Building the Kantorovich potential of four electrons on 7 sites of a honeycomb lattice

A finite lattice model has four electrons, at most one per site. Along two unit vectors at 60°, the sites are A (3,0), B (3,1), C (2,2), D (2,3), E (0,4), F (1,4), G (1,5):

    A
     B
    C
     D
  E F
     G

The Coulomb pair energy 60/r is rounded to w = 60, 35, 30, 23, 20, 17, 17, 14 at squared distances r² = 1, 3, 4, 7, 9, 12, 13, 19. The mean occupations are ρ = A 0.6, B 0.65, C 0.8, D 0.2, E 0.6, F 0.65, G 0.5. A plan is a mixture of configurations (lists of occupied sites) with these means, and V is the least mean repulsion of any plan. No quantum state with these occupations has less.

The pair energies are
   B  C  D  E  F  G
A 60 35 23 17 17 14
B    60 35 20 23 17
C       60 30 35 23
D          35 60 35
E             60 35
F                60

Given any potential u on the sites, call a configuration's repulsion minus its sum of u its net energy. If c is the lowest of the 35 net energies, averaging gives V ≥ c + Σ u_i ρ_i. Start from the Hartree potential Σ_{j≠i} w_ij ρ_j, rounded: u = A 100, B 126, C 124, D 162, E 111, F 131, G 105. The lowest is BDEG, with c = 177 − 126 − 162 − 111 − 105 = −327, so V ≥ −327 + 477.75 = 150.75.

If every lowest configuration has at most k electrons in a set S, but ρ(S) > k, raising u on S by δ gains δ(ρ(S) − k), until a fuller configuration ties. Each step scans many sets for an S with a large gain. It lists the configurations that are lowest, then one that ties with them soonest and its present net energy.
1. S = ABCEFG has ρ = 3.8 but gets 3 from BDEG. ACEG has 4 there, at 154 − 100 − 124 − 111 − 105 = −286, so δ = 41. Now u = (141, 167, 165, 162, 152, 172, 146), c = −450, V ≥ 183.55.
2. S = ABCDF has ρ = 2.9 but gets 2 from ACEG, BDEG. ACFG has 3 there, at 184 − 141 − 165 − 172 − 146 = −440, so δ = 10. Now u = (151, 177, 175, 172, 152, 182, 146), c = −470, V ≥ 192.55.
3. S = BCEF has ρ = 2.7 but gets 2 from ACEG, ACFG, BDEG. ACEF has 3 there, at 194 − 151 − 175 − 152 − 182 = −466, so δ = 4. Now u = (151, 181, 179, 172, 156, 186, 146), c = −478, V ≥ 195.35.
4. S = ABCD has ρ = 2.25 but gets 2 from ACEF, ACEG, ACFG, BDEG. ABDF has 3 there, at 218 − 151 − 181 − 172 − 186 = −472, so δ = 6. Now u = (157, 187, 185, 178, 156, 186, 146), c = −490, V ≥ 196.85.
5. S = BC has ρ = 1.45 but gets 1 from ABDF, ACEF, ACEG, ACFG, BDEG. BCEG has 2 there, at 185 − 187 − 185 − 156 − 146 = −489, so δ = 1. Now u = (157, 188, 186, 178, 156, 186, 146), c = −491, V ≥ 197.3.
6. S = BCF has ρ = 2.1 but gets at most 2 from ABDF, ACEF, ACEG, ACFG, BCEG, BDEG. BCEF has 3 there, at 228 − 188 − 186 − 156 − 186 = −488, so δ = 3. Now u = (157, 191, 189, 178, 156, 189, 146), c = −497, V ≥ 197.6.
7. S = ABC has ρ = 2.05 but gets 2 from ABDF, ACEF, ACFG, BCEF, BCEG, BCFG. ABCF has 3 there, at 230 − 157 − 191 − 189 − 189 = −496, so δ = 1. Now u = (158, 192, 190, 178, 156, 189, 146), c = −499, V ≥ 197.65.

The lowest configurations can now be mixed into ρ, and such a plan attains the bound:
probability | configuration | repulsion | sum of u
0.35 | BCEG | 60 + 20 + 17 + 30 + 23 + 35 = 185 | 684
0.25 | ACEF | 35 + 17 + 17 + 30 + 35 + 60 = 194 | 693
0.2 | ABDF | 60 + 23 + 17 + 35 + 23 + 60 = 218 | 717
0.1 | ACFG | 35 + 17 + 14 + 35 + 23 + 60 = 184 | 683
0.05 | ABCF | 60 + 35 + 17 + 60 + 23 + 35 = 230 | 729
0.05 | BCFG | 60 + 23 + 17 + 35 + 23 + 60 = 218 | 717
Hence V = 0.35·185 + 0.25·194 + 0.2·218 + 0.1·184 + 0.05·230 + 0.05·218 = 197.65, which is 41.35 below the mean field, Σ_{i<j} w_ij ρ_i ρ_j ≈ 239. Relative to that 41.35, the gap was 113% initially, 12% after step 2, 1.9% after step 4 and 0.12% after step 6.